Closed-walk bounds for the Γ-matrix Kitaev model on the stacked square-kagome lattice, K = (1, 1, 1, 1)

Eight-level systems, each with seven anticommuting Hermitian matrices Γ that square to 1, sit on the infinite stacked square-kagome lattice (identical layers directly above each other). Its 3D cell has six sites (A1, A2, B1 to B4), and B2(0,1,0) is B2 shifted by (0,1,0) cells. Each cell's 18 bonds form four symmetry classes:
class 1, K₁ = 1: A1–B1, A1–B2(0,1,0), A1–B3, A1–B4(0,1,0), A2–B1(−1,0,0), A2–B2(−1,0,0), A2–B3, A2–B4 (in a layer, making sheets)
class 2, K₂ = 1: B1–B2, B1–B3, B2–B4, B3–B4 (in a layer, making squares)
class 3, K₃ = 1: A1–A1(0,0,1), A2–A2(0,0,1) (between layers, making chains)
class 4, K₄ = 1: B1–B1(0,0,1), B2–B2(0,0,1), B3–B3(0,0,1), B4–B4(0,0,1) (between layers, making chains)
A site uses a different Γ for each of its bonds in H = Σ K ΓᵢΓⱼ. Bound the ground-state energy per site, e, without assuming a flux sector.

Bounds are rounded outwards (lower ones down, upper ones up), and any percentage after “over” down. Gaps come from the printed bounds.

Kitaev's mapping turns H into free Majorana fermions with conserved bond signs uᵢⱼ = −uⱼᵢ = ±1. For the best signs, e = −⟨|ε|⟩/2, averaged over the eigenvalues ε of Mᵢⱼ = iKuᵢⱼ. Row sums show |ε| ≤ 6. The moments μₙ = ⟨εⁿ⟩ count closed walks, and odd loops cancel against their reverses. Let w₁, w₂, w₃ be the mean product of iu around these loops, from −1 (π flux) to 1:
w₁: A1–B1–B1(0,0,1)–A1(0,0,1), eight squares a cell
w₂: B1–B2–B2(0,0,1)–B1(0,0,1), four squares a cell
w₃: B1–B2–B4–B3, one square a cell
With ΣK² = 6 at A1 and 6 at B1,
  μ₂ = 6
  μ₄ = 66 + (32/3)w₁ + (16/3)w₂ + (4/3)w₃
  μ₆ = 872 + 320w₁ + 160w₂ + 40w₃ + 132v
where −1 ≤ v ≤ 1 averages the 66 further loops a cell that 6 steps can trace.

Cauchy–Schwarz gives e ≥ −√μ₂/2 ≥ −1.2248. An even polynomial that touches t = |ε| from above at 2 and 3 uses more:
  1116 + 583t² − 32t⁴ + t⁶ − 1500t = (t − 2)²(t − 3)²(31 + 10t + t²) ≥ 0.
Averaging gives 1500⟨|ε|⟩ ≤ 3374 − (64/3)w₁ − (32/3)w₂ − (8/3)w₃ + 132v, which is at most 10622/3, at w₁ = −1, w₂ = −1, w₃ = −1 and v = 1. So e ≥ −5311/4500 > −1.1803.

For a trial sector, take u = 1 along each bond as listed, but −1 on A1–B2(0,1,0), A2–B3, B1–B3, A1–A1(0,0,1), B4–B4(0,0,1), B1(0,0,1)–B2(0,0,1), A2(0,0,1)–A2(0,0,2), B1(0,0,1)–B1(0,0,2), B2(0,0,1)–B2(0,0,2) and B3(0,0,1)–B3(0,0,2), repeated by (1,0,1), (0,1,1) and (0,0,2). Then w₁ = −1, w₂ = −1 and w₃ = −1, and this sector has μ₄ = 146/3 and μ₆ = 468. Hölder's inequality gives e ≤ −√(μ₂³/μ₄)/2 ≤ −1.0533, and polynomials under |ε| of degree 8 and 32 give −1.1361 and −1.1611. An uncertified band sum is −1.1620.

Any even polynomial above |ε| on [0, 6] bounds e from below once every loop is given its worst flux. A linear program picks one of each degree, and Sturm's theorem checks it. The last two columns describe the uncertified optimum, and like the gap they use the loop relations.
degree | loop types | e ≥ | with loop relations | relative gap to −1.1611 | touches at t | w₁, w₂, w₃
2 | 0 | −1.2248 | −1.2248 | 5.5% | 2.4 | –
4 | 3 | −1.2062 | −1.2062 | 3.9% | 2.4, 6.0 | −1, −1, −1
6 | 16 | −1.1780 | −1.1734 | 1.1% | 1.8, 3.3 | −1, −1, −1
8 | 91 | −1.1780 | −1.1718 | 0.92% | 1.8, 3.2, 6.0 | −1, −1, −1
The 1068 loop relations at degree 8 are among the linear inequalities that follow when two loops' signs fix that of a third.

The best lower bound is the table's entry for degree 8 with loop relations, from a separate polynomial that isn't printed. So −1.1718 ≤ e ≤ −1.1611. At degree 8 with the loop relations, w₁ ≥ −0.66 would force e ≥ −1.1607, so over 83% of those squares have π flux; and w₂ ≥ −0.51 would force e ≥ −1.1609, so over 75% of those squares have π flux. The 0.0107 between the bounds is too wide for this energy argument to fix the sign of w₃.